Is there a gap in a qubit chain with the moves 001 ↔ 011, 010 ↔ 111 and 101 ↔ 110?

Each site of an infinite chain has the states |0⟩, |1⟩, and H = Σhᵢ, where hᵢ acts on 3 consecutive sites as P₁ + P₂ + P₃ + P₄, with orthogonal projectors on
P₁: 2|001⟩ − 3|011⟩
P₂: |010⟩ − |111⟩
P₃: 2|101⟩ + 3|110⟩
P₄: |100⟩
Bound Δ, the infimum of the positive spectrum over all finite defects and domain walls between zero-energy states.

All bounds are rounded outwards (lower ones down, upper ones up). The percentage width comes from the printed bounds, as does the percentage after “at least”, which is rounded down.

Up to period 3, the repeating pattern on which no term acts is 0.

Upper bounds. H maps a finite defect in such patterns only to other shapes and positions of it, and any positive level among these is at least Δ (z is the Bloch phase per step, tried at ±1). A search of hundreds of defects for low levels gave this example:
- …000 11111111 000… reaches more than 1000 shapes. Keeping 3, 10, 40, 200, 1000 of them, always adding the narrowest neighbour (widths up to 8, 8, 8, 9, 11), and minimizing ⟨H²⟩/⟨H⟩, which ignores zero modes, gives Δ ≤ 4.69, 1.382, 1.31491, 1.31489, 1.31489, the last at z = 1.

On 4 sites, h₁+h₂ splits the strings on which it acts into connected classes:
the 9 strings connected to 0001: eigenvalues 0.00530, 0.0845, 0.314, 0.620, …
0100 1001 1011 1101 1110: [[39,0,0,0,−13], [0,34,−12,0,0], [0,−12,26,12,0], [0,0,12,26,12], [−13,0,0,12,31]]/26, characteristic polynomial (x − 2)(2197x⁴ − 8788x³ + 11908x² − 6240x + 995), eigenvalues 0.281, 0.748, 1.25, 1.72, …
1000: 1

On 5 sites, h₁+h₂+h₃ has these classes:
the 30 strings connected to 00001: eigenvalues 0.0233, 0.243, 0.317, 0.364, …
10000: 1

A short certificate, checked exactly, is M = 0.5{h₁,h₂} + 0.38{h₂,h₃} + 0.12{h₃,h₄} + 0.7{h₁,h₃} + 0.3{h₂,h₄} + {h₁,h₄} + ΣᵢΣ_P aᵢ(P) Pᵢ ≥ 0, where h = ΣP:
projector | a₁, a₂, a₃, a₄ | 1 − Σa
P₁ | −0.05, 0.3, 0.35, 0.07 | 0.33
P₂ | 0.1, 0.05, 0.35, 0.17 | 0.33
P₃ | −0.1, 0.4, 0.25, 0.12 | 0.33
P₄ | 0.01, 0.35, 0.2, 0.11 | 0.33
The anticommutators have total weight 1 at each distance up to 3, as in H², and farther terms commute and have products ≥ 0. So the translates of M add up to at most H² − 0.33H, and Δ ≥ 0.33.

Lower bounds. Let εₘ be the least nonzero level of m consecutive terms with open ends. Terms more than 2 apart commute, so their products are ≥ 0, and ‖h‖ ≤ 1. Squaring the block and adding its translates, as Knabe did, then gives Δ ≥ (mεₘ − 2²)/(m − 2), which no length below makes positive. More flexibly, a semidefinite program makes Σᵢⱼhᵢhⱼ/(m − |i − j|) − γΣhᵢ/m + Y⊗1 − 1⊗Y ≥ 0 on the block, where Y acts on the excited states of m − 1 terms, within each class of strings that they connect. Over all translates Y cancels and only distant products are missing, so H² ≥ γH and Δ ≥ γ.
m | largest matrix | εₘ ≥ | in the class of | unknowns in Y | γ | seconds
3 | 30 | 0.0233 | 00001 | 61 | 0.206 | 0.04
4 | 62 | 0.0244 | 000001 | 466 | 0.904 | 0.1
5 | 126 | 0.0246 | 0000001 | 1954 | 1.303 | 3
6 | 254 | 0.0246 | 00000001 | 8002 | 1.31402 | 92

What mattered at m = 5. Each version of that inequality is limited by a worst block state (uncertified), whose products at distance 0, 1, … add up to about the best γ, in units of its energy. With Y = 0 it has <1, 2, 27, 47, 24% of its energy on successive terms, whereas Y forces equal shares.
version | % of its energy in the leading parts of h | products by distance | γ
Y = 0 | P₁: 69, P₂: 19, P₃: 12, the rest: <1 | 1.000, −1.215, −0.013, 0.024, 0.003 | none
no products beyond distance 2 | P₁: 39, P₂: 23, P₃: 22, P₄: 16 | 1.000, −0.191, −0.205 | 0.604
full | P₄: 76, P₂: 11, P₃: 8, P₁: 5 | 1.000, 0.342, −0.219, 0.097, 0.084 | 1.303

So 1.31402 ≤ Δ ≤ 1.31489, a width of 0.066% of the upper bound. The level ε₆ ≤ 0.0247, with ≈0, <1, 3, 26, 46, 25% of its energy on successive terms, lies at least 98% below Δ: the ends put it inside the bulk gap.